A particle in a polyomino of 13 squares with three partitions

A B · · · ·
C D E F G ·
H I J K L M

A to M are unit squares. Walls of zero thickness stand between E and F, between H and I and between I and J. Bound the lowest eigenvalue λ of the continuum −∇² in the lettered region, with ψ = 0 on its walls. Is the five-point finite-difference eigenvalue a bound here?

Bounds are rounded outwards (lower ones down, upper ones up). Gaps and percentages come from the printed bounds.

Enlarging the region lowers λ, so the enclosing 6×3 box gives λ ≥ π²(1/36 + 1/9) ≥ 1.370. Rounding it into a disc of the same area 13 also lowers it (Faber–Krahn), so λ ≥ 2.4048²π/13 ≥ 1.397. Along a wall-to-wall chord of length ℓ, the kinetic energy is at least π²/ℓ² per unit probability. Summed over the axis-parallel chords through a point, 1/ℓ² is 1/9 + 1/9 = 2/9 in C and D; 1/16 + 1/4 = 5/16 in J, K and L; 1/9 + 1/4 = 13/36 in A, B and E; 1/4 + 1/4 = 1/2 in F and G; 1/16 + 1 = 17/16 in M; 1/9 + 1 = 10/9 in H and I. So λ ≥ 2π²/9 ≥ 2.193.

The inscribed 2×2 rectangle ABCD gives λ ≤ π²/2 ≤ 4.935. A better trial state mixes the normalized ground states of four rectangles, each extended by zero: u₁ on ABCD (2×2, level 4.935), u₂ on ACH (1×3, level 10.97), u₃ on BDI (1×3, level 10.97) and u₄ on CDE (3×1, level 10.97). Where they overlap, (∫uᵢuⱼ, ∫∇uᵢ·∇uⱼ) is (0.486, 1.74) for u₁u₂, u₁u₃ and u₁u₄; (0.256, 0.563) for u₂u₄; (0.512, 1.13) for u₃u₄. These are rounded to the safe side, and ψ = 20u₁ + 2u₂ + 2u₃ + 3u₄ has ∫ψ² ≥ 562.296 and ∫|∇ψ|² ≤ 2668.006, so λ ≤ 4.745.

Hersch's method gives each shared edge its own number p, and adds p∫ψ² over that edge to the energy on one side and −p∫ψ² on the other, which changes nothing in total. Each square then separates into intervals with these Robin coefficients at their ends (∞ at walls), and λ is at least the lowest square's level. The table gives each interval's two coefficients and its ground state, with rounded constants and coordinates measured within the square, and adds up the exact levels, each rounded down.

square | x ends: ground state | y ends: ground state | level ≥
A | (∞, −0.3): sin(1.35x) | (−0.3, ∞): sin(1.35(1−y)) | 1.82 + 1.82 = 3.64
B | (0.3, ∞): sin(1.74(1−x)) | (−0.8, ∞): sin(0.759(1−y)) | 3.03 + 0.57 = 3.60
C | (∞, −0.3): sin(1.35x) | (2.5, 0.3): sin(1.31y + 0.48) | 1.82 + 1.72 = 3.54
D | (0.3, 1.2): cos(1.10x − 0.27) | (2.5, 0.8): sin(1.51y + 0.54) | 1.20 + 2.28 = 3.48
E | (−1.2, ∞): sinh(0.790(1−x)) | (1, ∞): sin(2.03(1−y)) | −0.63 + 4.11 = 3.48
F | (∞, 0.4): sin(1.79x) | (−0.9, ∞): sin(0.542(1−y)) | 3.20 + 0.29 = 3.49
G | (−0.4, ∞): sin(1.26(1−x)) | (−0.2, ∞): sin(1.43(1−y)) | 1.59 + 2.05 = 3.64
H | (∞, ∞): sin(πx) | (∞, −2.5): sinh(2.46y) | 9.86 − 6.08 = 3.78
I | (∞, ∞): sin(πx) | (∞, −2.5): sinh(2.46y) | 9.86 − 6.08 = 3.78
J | (∞, 0.6): sin(1.88x) | (∞, −1): y | 3.53
K | (−0.6, 0.4): cosh(0.686(1−x) + 0.67) | (∞, 0.9): sin(1.99y) | −0.48 + 3.97 = 3.49
L | (−0.4, 2.5): sin(0.797(1−x) + 0.31) | (∞, 0.2): sin(1.69y) | 0.63 + 2.85 = 3.48
M | (−2.5, ∞): sinh(2.46(1−x)) | (∞, ∞): sin(πy) | −6.08 + 9.86 = 3.78

Hence λ ≥ 3.48, set by D, E and L. Subdividing tightens this. Each row below uses the optimal p on its grid for the lower bound, and Rayleigh–Ritz with piecewise biquadratic functions for the upper one. Graded parts grow as 1:3:5:… from both ends.

parts per side | numbers p | functions | lower | upper | gap/upper | time
1 | 14 | 29 | 3.55 | 4.22 | 16% | 8 ms
2 equal | 80 | 161 | 3.72 | 4.13 | 9.9% | 20 ms
4 equal | 368 | 737 | 3.86 | 4.09 | 5.6% | 40 ms
8 equal | 1568 | 3137 | 3.94 | 4.07 | 3.2% | 0.2 s
8 graded | 1568 | 3137 | 3.996 | 4.045 | 1.2% | 0.2 s
16 graded | 6464 | 12929 | 4.025 | 4.041 | 0.40% | 0.8 s

The certificate's 3.48 closes 70% of the gap between the chords' 2.193 and the upper bound 4.041.

On a box, the five-point Laplacian always underestimates λ. On this region it gives, in floating point:

spacing | inner points | eigenvalue | verdict
1/2 | 29 | 4.308 | too high
1/3 | 82 | 4.280 | too high
1/4 | 161 | 4.240 | too high
1/6 | 397 | 4.184 | too high
1/8 | 737 | 4.151 | too high
1/12 | 1729 | 4.115 | too high
1/16 | 3137 | 4.097 | too high
1/24 | 7201 | 4.078 | too high

So it is not a lower bound here.